Lower bounds from smaller clusters, for a biexciton with hole mass 1 and electron masses 10 and 2

Four point charges move in continuous three-dimensional space, with H = Σ pᵢ²/2mᵢ + Σᵢ<ⱼ qᵢqⱼ/rᵢⱼ and ħ = 1. Particles 1 to 4 have charges −1, −1, +1, +1 and masses 10, 2, 1, 1. E is the bottom of the spectrum, at zero total momentum, with identical particles symmetric in space. Labels such as 13 name groups of particles. Bound E by splitting H.

Bounds are rounded outwards (lower ones down, upper ones up). Gaps, and percentages of them, come from the printed numbers.

If H is split into pieces, E is at least the sum of their ground energies. An attraction −g/r with kinetic energy νk²/2, where the momentum k is conjugate to the separation, has the ground energy −g²/(2ν). An isolated pair has ν = 1/mᵢ + 1/mⱼ:
attracting pairs | g | ν | energy alone
13, 14 | 1 | 1.1 | −5/11
23, 24 | 1 | 1.5 | −1/3

Drop the repulsions (12, 34) and divide each particle's kinetic energy equally among its attractions. Rounded down, the pairs get ν₁₃ = ν₁₄ = 0.55; ν₂₃ = ν₂₄ = 0.75, so E ≥ −½[2 × 1/0.55 + 2 × 1/0.75] ≥ −3.1516. Better, particle 1 gives 0.5 to 13 and 0.5 to 14; 2 gives 0.5 to 23 and 0.5 to 24; 3 gives 0.6 to 13 and 0.4 to 23; 4 gives 0.6 to 14 and 0.4 to 24. Then ν₁₃ = ν₁₄ = ν₂₃ = ν₂₄ = 0.65, and E ≥ −½[4 × 1/0.65] ≥ −3.0770.

At zero total momentum p₁ can be eliminated, and any combination Σcₙpₙ with cⱼ − cᵢ = 1 (and c₁ = 0) is conjugate to the separation of i and j. A semidefinite program picks
k₁₃ = 0.302p₂ + p₃ + 0.135p₄, ν₁₃ = 0.817
k₁₄ = 0.302p₂ + 0.135p₃ + p₄, ν₁₄ = 0.817
k₂₃ = −0.486p₂ + 0.514p₃ − 0.123p₄, ν₂₃ = 0.952
k₂₄ = −0.486p₂ − 0.123p₃ + 0.514p₄, ν₂₄ = 0.952
To three decimals, Σνk² is 0.599p₂² + 1.098p₃² + 1.098p₄² + 0.198p₂·p₃ + 0.198p₂·p₄ + 0.2p₃·p₄, and twice the kinetic energy is 0.6p₂² + 1.1p₃² + 1.1p₄² + 0.2p₂·p₃ + 0.2p₂·p₄ + 0.2p₃·p₄. Unrounded, the latter minus the former is positive semidefinite. So E ≥ −½[2 × 1/0.817 + 2 × 1/0.952] ≥ −2.2745.

A triple can also keep part of a repulsion. Each takes a positive part of the kinetic form, which fixes its three ν (rounded here, with their shares of the isolated values; the rest of each is spent in triples that lack that pair). Its energy is at least inf (hφ)/φ for its Hamiltonian h and any φ > 0 (Barta). Here log φ is a polynomial of 255 terms in compactified distances, and Bernstein expansions verify the infimum. With optimized shares:
134: potential −0.51/r₁₃ − 0.51/r₁₄ + 0.56/r₃₄, with ν₁₃ = 0.4491 (41%), ν₁₄ = 0.4491 (41%), ν₃₄ = 0.3199 (16%). Its pair 13 alone would have −0.2896, and the triple is above −0.29259.
234: potential −0.39/r₂₃ − 0.39/r₂₄ + 0.44/r₃₄, with ν₂₃ = 0.4899 (33%), ν₂₄ = 0.4899 (33%), ν₃₄ = 0.0433 (2.2%). Its pair 23 alone would have −0.1552, and the triple is above −0.16032.
123 (and likewise 124): potential −0.49/r₁₃ − 0.61/r₂₃ + 0.5/r₁₂, with ν₁₃ = 0.6085 (55%), ν₂₃ = 0.8723 (58%), ν₁₂ = 0.0521 (8.7%). Its pair 23 alone would have −0.2133, and the triple is above −0.25443.
So E ≥ −0.29259 − 0.16032 − 2 × 0.25443 ≥ −0.9618.

Alternatively, keep all six forces. At each distance R of its nuclei, a hydrogen molecule's electrons lie above the clamped curve W(R), which includes 1/R and is bounded below separately. Let −ε(s) be the resulting lower bound on the nuclear motion sk²/2 + W, so that ε(0) = 1.1746. Reversing all charges, let 3 and 4 play the molecule's electrons, with an inverse mass of at least a = 1, and keep only the relative motion of 1 and 2, whose inverse masses, rounded down, add up to ν = 0.6. Scaling gives s = ν/a ≥ 0.6, and E ≥ −ε/a = −1.0123/1 ≥ −1.0123. Better, give a share θ of the whole potential to this molecule, with a = 0.997, and the rest to a second, of opposite charges, in which 1 and 2 play the electrons, with inverse mass b = 0.1. What is left lets the nuclei vibrate with s = (0.6 − 2b)/a ≥ 0.4 and (2 − 2a)/b ≥ 0.06. So E ≥ −1.0291θ²/a − 1.1066(1 − θ)²/b, whose maximum, near θ = 0.915, is at least −0.9442.

From above, 200 correlated Gaussians give E ≤ −0.8282, in ball arithmetic. Relative to that energy:
pieces | E ≥ | gap | seconds
pairs, equal shares | −3.1516 | 281% | –
pairs, tuned shares | −3.0770 | 272% | –
pairs, mixed momenta | −2.2745 | 175% | 0.03
triples | −0.9618 | 16% | 59
one hydrogen molecule | −1.0123 | 22% | –
two hydrogen molecules | −0.9442 | 14% | –
Thus −0.9442 ≤ E ≤ −0.8282, from the row for two hydrogen molecules. Triples close 91% of the gap that pairs leave.

The rest is uncertified. The triples' own trial energies add up to −0.9560, so up to about 4.3% of their gap comes from bounding them, and the rest from the splitting. With the repulsions dropped, the best triples would give about −2.18. In the Gaussian state the repulsion is 0.392 (12) and 0.374 (34), or 53% of the pairs' gap of 1.4463. Each triple's mean in that state exceeds its bound. The last column is the loss, relative to |E|, of the best splitting without that triple and its copies.
triple | mean | excess, over all copies | loss without it
134 | −0.25003 | 0.04256 | 20%
234 | −0.11896 | 0.04136 | 15%
123 (×2) | −0.22962 | 0.04962 | 73%

The relaxations' optimal ⟨1/r⟩, beside the Gaussian state's:
pairs | coupling | pairs' optimum | triples' optimum | Gaussians
12 | +1 | dropped | 0.37 | 0.392
13, 14 | −1 | 1.22 | 0.71 | 0.680
23, 24 | −1 | 1.05 | 0.57 | 0.531
34 | +1 | dropped | 0.28 | 0.374